Weighted cluster bounds for the Kondo lattice model on the strained honeycomb lattice at n = 1

Spin-½ electrons move on an infinite two-dimensional lattice with sites A and B in each cell. Each site i also has a localized spin ½, labelled i′. Each cell's bonds, with the far end's cell offset in brackets, are of two types:
  α (zigzag chains): B–A(1,0), B–A(0,1), with t = 1
  β (between chains): A–B, with t = 1.5
Each site has three bonds.

  H = −Σ_bonds t T_ij + Σ_sites J_K S_i·S_i′,

with T_ij = Σ_σ (c†_iσ c_jσ + h.c.) and S_i the spin at i. Here J_K = 3. There is n = 1 electron per site, and e is the ground-state energy per site. How well do clusters of 2 to 6 sites, and stars, bound e from below?

Bounds are rounded outwards (lower ones down, upper ones up), and levels are rounded down unless marked “about”. Gaps and percentages come from the printed numbers.

Single bonds. Sharing each site's terms equally among its bonds writes H as a sum of two-site operators h.
  α, 2 per cell: h = −T_12 + (S_1·S_1′ + S_2·S_2′). With N = 0 to 4 electrons the lowest levels are 0, −0.25 − 0.5√7 ≥ −1.5729, −2.3074, −0.25 − 0.5√7 ≥ −1.5729 and 0.
  β, 1 per cell: h = −1.5 T_12 + (S_1·S_1′ + S_2·S_2′). The levels are 0, −0.25 − 0.5√13 ≥ −2.0528, −3.1772, −0.25 − 0.5√13 ≥ −2.0528 and 0.
The minima add, so e ≥ [2 × (−2.3074) − 3.1772]/2 = −3.8960.

Stars. Give each site its own terms and half of each of its bonds. Its neighbours then enter through a single orbital 2, with hopping ½√(Σt²).
  Σt² = 2 × 1² + 1.5², so h = −√1.0625 T_12 + 3 S_1·S_1′, with lowest levels 0, −1.125 − 0.125√149 ≥ −2.6509, −2.8063, −1.125 − 0.125√149 ≥ −2.6509 and 0 for N = 0 to 4.
So e ≥ 2 × (−2.8063)/2 = −2.8063.

Upper bounds come from trial states. Uncorrelated sites, filled at random so as to minimize just the on-site terms, have energy −2.25. A Fermi sea among frozen local spins (hardly any net spin) gives e ≤ −2.0581. Separate strips holding 13/15 of the bonds, in matrix-product states of bond dimension 120, give e ≤ −2.6952. A gap is the distance from a lower bound to −2.6952, relative to the energy −2.25 + 2.6952 = 0.4452 gained over the uncorrelated sites.

Anderson's clusters. Averaging a ground state over the lattice's symmetries keeps its energy and gives equivalent terms equal means. All sites are equivalent. So if a cluster operator h has the same total coefficient, for each type of term, as one cell of H, then 2e = ⟨h⟩, which is at least the lowest level λ of h over all sectors of particle number and Sᶻ. Particle–hole symmetry makes a chemical potential unnecessary. A cluster's means refer to the lowest state of h, or to a mixture if there are several. The table gives the lower bound on e when each total is shared equally, and when the shares are optimized. Sites are named by position, so B10 is site B of cell (1,0).
row | sites | shape | bonds | largest sector | equal weights | optimized | gap | seconds
(a) | A00 B00 A01 | path | 1α 1β | 56 | −3.3772 | −3.0837 | 87% | <0.1
(b) | A00 B00 A01 B01 | path | 1α 2β | 346 | −3.4589 | −3.0520 | 80% | <0.1
(c) | A00 B00 A01 A10 | star | 2α 1β | 346 | −3.2199 | −2.8020 | 24% | 0.2
(d) | A01 B01 A10 B10 A11 | path | 2α 2β | 2252 | −3.1614 | −3.0059 | 70% | 0.8
(e) | A00 B00 A01 B01 A10 | tree | 2α 2β | 2252 | −3.1370 | −2.7992 | 23% | 3
(f) | B00 A01 B01 A10 B10 A11 | 6-ring | 4α 2β | 15184 | −3.0133 | −2.9799 | 64% | 34
With equal weights (b) loses to some smaller cluster. Optimized, (c) with 4 sites beats every equal-weight row.

Number the sites as listed, from 1. Row (a) has bonds α 23, β 12. Its optimized weights round to
  h = −2 T_23 − 1.5 T_12 + 5.78 S_2·S_2′ + 0.22 S_3·S_3′.
With 0, 1, 2, … electrons the lowest levels are about 0.00, −5.48, −6.147, −6.167, −6.147, −5.48, 0.00. The proved minimum gives e ≥ −6.1674/2 = −3.0837.

Row (b) has bonds α 23, β 12 34. Its optimized weights round to
  h = −2 T_23 − 1.5(T_12 + T_34)/2 + 0.19(S_1·S_1′ + S_4·S_4′)/2 + 5.81(S_2·S_2′ + S_3·S_3′)/2.
The levels are about 0.00, −3.87, −5.84, −6.00, −6.104, −6.00, −5.84, −3.87, 0.00. The proved minimum gives e ≥ −6.1040/2 = −3.0520.

Row (c) has bonds α 23 24, β 12. In its certificate, h is the sum over rows of the coefficient times the average of the operators.
operators | equal share | mean at equal shares (uncertified) | optimized coefficient, rounded
S_i·S_i′, total 6:
  S_1·S_1′ | 1/4 | −0.43 | 0.17
  S_2·S_2′ | 1/4 | −0.28 | 5.81
  S_3·S_3′, S_4·S_4′ | 1/2 | −0.64 | 0.02
The terms that leave no choice add −2(T_23 + T_24)/2 − 1.5 T_12.
The levels are about 0.00, −5.18, −5.569, −5.598, −5.604, −5.598, −5.569, −5.18, 0.00. The proved minimum gives e ≥ −5.6040/2 = −2.8020. Equal weights let ⟨S_2·S_2′⟩ exceed ⟨S_3·S_3′⟩ by 0.36, and the optimum brings both to about −0.53.

Reweighting (c) gains 0.4179, or 80% of its gap at equal weights.

The gap 0.1068 of (c) splits among the terms of H by the difference of their uncertified means:
term | coefficient per site | mean in the bound | in the best trial state | part of the gap
T_ij on α bonds | −1 | 0.5787 | 0.3357 | 0.243
T_ij on β bonds | −0.75 | 0.8420 | 0.7486 | 0.070
S_i·S_i′ | 3 | −0.5306 | −0.5994 | −0.206

Result: −2.7992 ≤ e ≤ −2.6952, a gap of 23%. The lower bound comes from row (e), by a separate certificate that is not shown.